When does the well e^(−r) + 2e^(−2r) first bind in the s wave? Pointwise and averaged bounds

Take H = −∇² − g v(r) (ħ = 1, mass ½) in the continuum in three dimensions, with v(r) = e^(−r) + 2e^(−2r). Bound states with ℓ = 0 appear at g = g₁, g₂, …. Write the radial function at zero energy as f/r, and bound g₁ by iterating from f₀ = 1 − e^(−r). Compare the start 1 − e^(−3r), and the case of v multiplied by e^(−r).

Bounds are rounded outwards (lower ones down, upper ones up), and Temple's parameter ρ is rounded down. Errors and gaps come from the printed numbers.

Let h = Gf be the bounded solution of −h″ = v f with h(0) = 0. G has a positive kernel and eigenvalues 1/gⱼ, so g₁ lies between the extremes of f/Gf for any positive f (Collatz–Wielandt). Put fₙ₊₁ = Gfₙ.

v f₀ = e^(−r) + e^(−2r) − 2e^(−3r)
f₁ = 37/36 − e^(−r) − e^(−2r)/4 + 2e^(−3r)/9
f₀/f₁ has an interior minimum just above 0.972 at r ≈ 2.8, and has its maximum, from the slopes, 1/(5/6) = 6/5 = 1.2 at r = 0.
v f₁ = 37e^(−r)/36 + 19e^(−2r)/18 − 9e^(−3r)/4 − 5e^(−4r)/18 + 4e^(−5r)/9
f₂ = 2501/2400 − 37e^(−r)/36 − 19e^(−2r)/72 + e^(−3r)/4 + 5e^(−4r)/288 − 4e^(−5r)/225
f₁/f₂ has its minimum (37/36)/(2501/2400) = 7400/7503 ≈ 0.98627 at r = ∞, and has its maximum, from the slopes, (5/6)/(33/40) = 100/99 ≈ 1.0101 at r = 0. Indeed f₁ − (7400/7503)f₂ = z(1 − z)(3692 + 6465z − 111z² − 4736z³)/270108 ≥ 0, with z = e^(−r).
v f₂ = 2501e^(−r)/2400 + 3803e^(−2r)/3600 − 167e^(−3r)/72 − 5e^(−4r)/18 + 149e^(−5r)/288 + 61e^(−6r)/3600 − 8e^(−7r)/225
f₃ = 1112953/1058400 − 2501e^(−r)/2400 − 3803e^(−2r)/14400 + 167e^(−3r)/648 + 5e^(−4r)/288 − 149e^(−5r)/7200 − 61e^(−6r)/129600 + 8e^(−7r)/11025
f₂/f₃ has its minimum (2501/2400)/(1112953/1058400) = 1102941/1112953 ≈ 0.99100 at r = ∞, and has its maximum, from the slopes, (33/40)/(12533/15120) = 12474/12533 ≈ 0.99529 at r = 0.

G is symmetric, so aᵢ₊ⱼ = ∫₀^∞ v fᵢ fⱼ dr depends only on i + j, and each aₖ/aₖ₊₁ is a Rayleigh quotient above g₁.
a₀ = 1 − 1 + 1/2 = 1/2 = 0.5
a₁ = 37/36 + 1/72 − 119/108 + 71/144 + 13/90 − 2/27 = 1087/2160 ≈ 0.5032407, a₀/a₁ = 1080/1087 ≈ 0.9935603
a₂ = 73/144 ≈ 0.5069444, a₁/a₂ = 1087/1095 ≈ 0.9926941
a₃ ≈ 0.51075202, a₂/a₃ ≈ 0.9925452
a₄ ≈ 0.51460293, a₃/a₄ ≈ 0.9925167

Temple's inequality needs a number ρ ≤ g₂. Here Tr G = ∫ r v dr = 3/2 = 1.5, so g₁ ≤ a₁/a₂ ≤ 0.9927 gives g₂ ≥ 1/(3/2 − 1/0.9927) ≥ 2.02. With ρ = 2.02, g₁ ≥ (ρaₖ₊₁ − aₖ)/(ρaₖ₊₂ − aₖ₊₁) if the numerator is positive, and k = 0 gives about 0.516546/0.520787. The row for fₙ gives the extremes of fₙ₋₁/fₙ, and then Temple's lower and Rayleigh's upper bound from the unrounded moments up to a₂ₙ, each pair with its relative gap.

iterate | least ratio | greatest | gap/g₁ | Temple | Rayleigh | gap/g₁
f₁ | 0.972 | 1.200 | 23% | 0.99185 | 0.99270 | 0.086%
f₂ | 0.9862 | 1.011 | 2.5% | 0.992489 | 0.9925168 | 0.0028%
f₃ | 0.9910 | 0.9953 | 0.43% | 0.99250879 | 0.99250991 | 0.00011%

A validated node count gives 0.992509608 < g₁ < 0.992509609, and g₂ ≈ 4.821. Measured from the middle of that interval, the last step divided the least ratio's error by 4.2 and Rayleigh's by 24. Knowing g₂ ≥ 4.82 would raise Temple's bound at f₂ to 0.99250936, and cut its error from 0.0021% to 0.000025%.

Starting instead from f₀ = 1 − e^(−3r):
v f₀ = e^(−r) + 2e^(−2r) − e^(−4r) − 2e^(−5r)
f₁ = 543/400 − e^(−r) − e^(−2r)/2 + e^(−4r)/16 + 2e^(−5r)/25
f₀/f₁ has its minimum 1/(543/400) = 400/543 ≈ 0.73665 at r = ∞, and has its maximum, from the slopes, 3/(27/20) = 20/9 ≈ 2.2222 at r = 0. Indeed f₀ − (400/543)f₁ = z(1 − z)(400 + 600z + 57z² + 32z³)/543 ≥ 0, with z = e^(−r).
v f₁ = 543e^(−r)/400 + 343e^(−2r)/200 − 5e^(−3r)/2 − e^(−4r) + e^(−5r)/16 + 41e^(−6r)/200 + 4e^(−7r)/25
f₂ = 85697/58800 − 543e^(−r)/400 − 343e^(−2r)/800 + 5e^(−3r)/18 + e^(−4r)/16 − e^(−5r)/400 − 41e^(−6r)/7200 − 4e^(−7r)/1225
f₁/f₂ has its minimum (543/400)/(85697/58800) = 79821/85697 ≈ 0.93143 at r = ∞, and has its maximum, from the slopes, (27/20)/(1009/840) = 1134/1009 ≈ 1.1239 at r = 0. Indeed f₁ − (79821/85697)f₂ = z(1 − z)(18128006 + 11227809z − 6510191z² − 6216391z³ − 572141z⁴ − 208512z⁵)/68557600 ≥ 0, with z = e^(−r).
a₀ = 1 + 1 − 1/2 − 4/5 + 1/7 + 1/4 = 153/140 ≈ 1.092857
a₁ = 1040003/1008000 ≈ 1.031749, a₀/a₁ = 1101600/1040003 ≈ 1.059228
a₂ = 57469/56000 ≈ 1.026232, a₁/a₂ = 1040003/1034442 ≈ 1.005376
So a₁/a₂ gives g₁ ≤ 1.006, an error of 1.4% instead of 0.019%, and f₁/f₂ lies between 0.931 and 1.124, a gap of 19% instead of 2.5%.

For v multiplied by e^(−r), from f₀ = 1 − e^(−r):
v f₀ = e^(−2r) + e^(−3r) − 2e^(−4r)
f₁ = 17/72 − e^(−2r)/4 − e^(−3r)/9 + e^(−4r)/8
f₀/f₁ has an interior minimum just above 2.83 at r ≈ 0.28, and has its maximum 1/(17/72) = 72/17 ≈ 4.2353 at r = ∞.
v f₁ = 17e^(−2r)/72 + 17e^(−3r)/36 − e^(−4r)/4 − 11e^(−5r)/18 − 7e^(−6r)/72 + e^(−7r)/4
f₂ = 156281/2116800 − 17e^(−2r)/288 − 17e^(−3r)/324 + e^(−4r)/64 + 11e^(−5r)/450 + 7e^(−6r)/2592 − e^(−7r)/196
f₁/f₂ has its minimum, from the slopes, (1/3)/(1667/15120) = 5040/1667 ≈ 3.0234 at r = 0, and has its maximum (17/72)/(156281/2116800) = 29400/9193 ≈ 3.1981 at r = ∞. Indeed f₁ − (5040/1667)f₂ = (1 − z)³(54179 + 162537z + 24564z² − 160100z³ − 64800z⁴)/4200840 ≥ 0, with z = e^(−r).
a₀ = 1/2 − 3/4 + 2/5 = 3/20 = 0.15
a₁ = 17/144 + 17/216 − 13/72 − 13/180 + 37/432 + 25/504 − 1/32 = 1451/30240 ≈ 0.04798280, a₀/a₁ = 4536/1451 ≈ 3.126120
a₂ = 555733/35925120 ≈ 0.01546920, a₁/a₂ = 1188/383 ≈ 3.101828
a₃ ≈ 0.0049934624, a₂/a₃ ≈ 3.097891
a₄ ≈ 0.0016122625, a₃/a₄ ≈ 3.097177
Tr G = 17/36 ≈ 0.47222 and g₁ ≤ a₁/a₂ ≤ 3.102 allow ρ = 6.67. Temple's quotient at f₂ is about 0.0178372/0.00576033, so the moments give 3.09655 ≤ g₁ ≤ 3.09718, while f₁/f₂ lies between 3.023 and 3.20. These gaps are 0.020% and 5.7% of the node count's g₁ ≈ 3.097.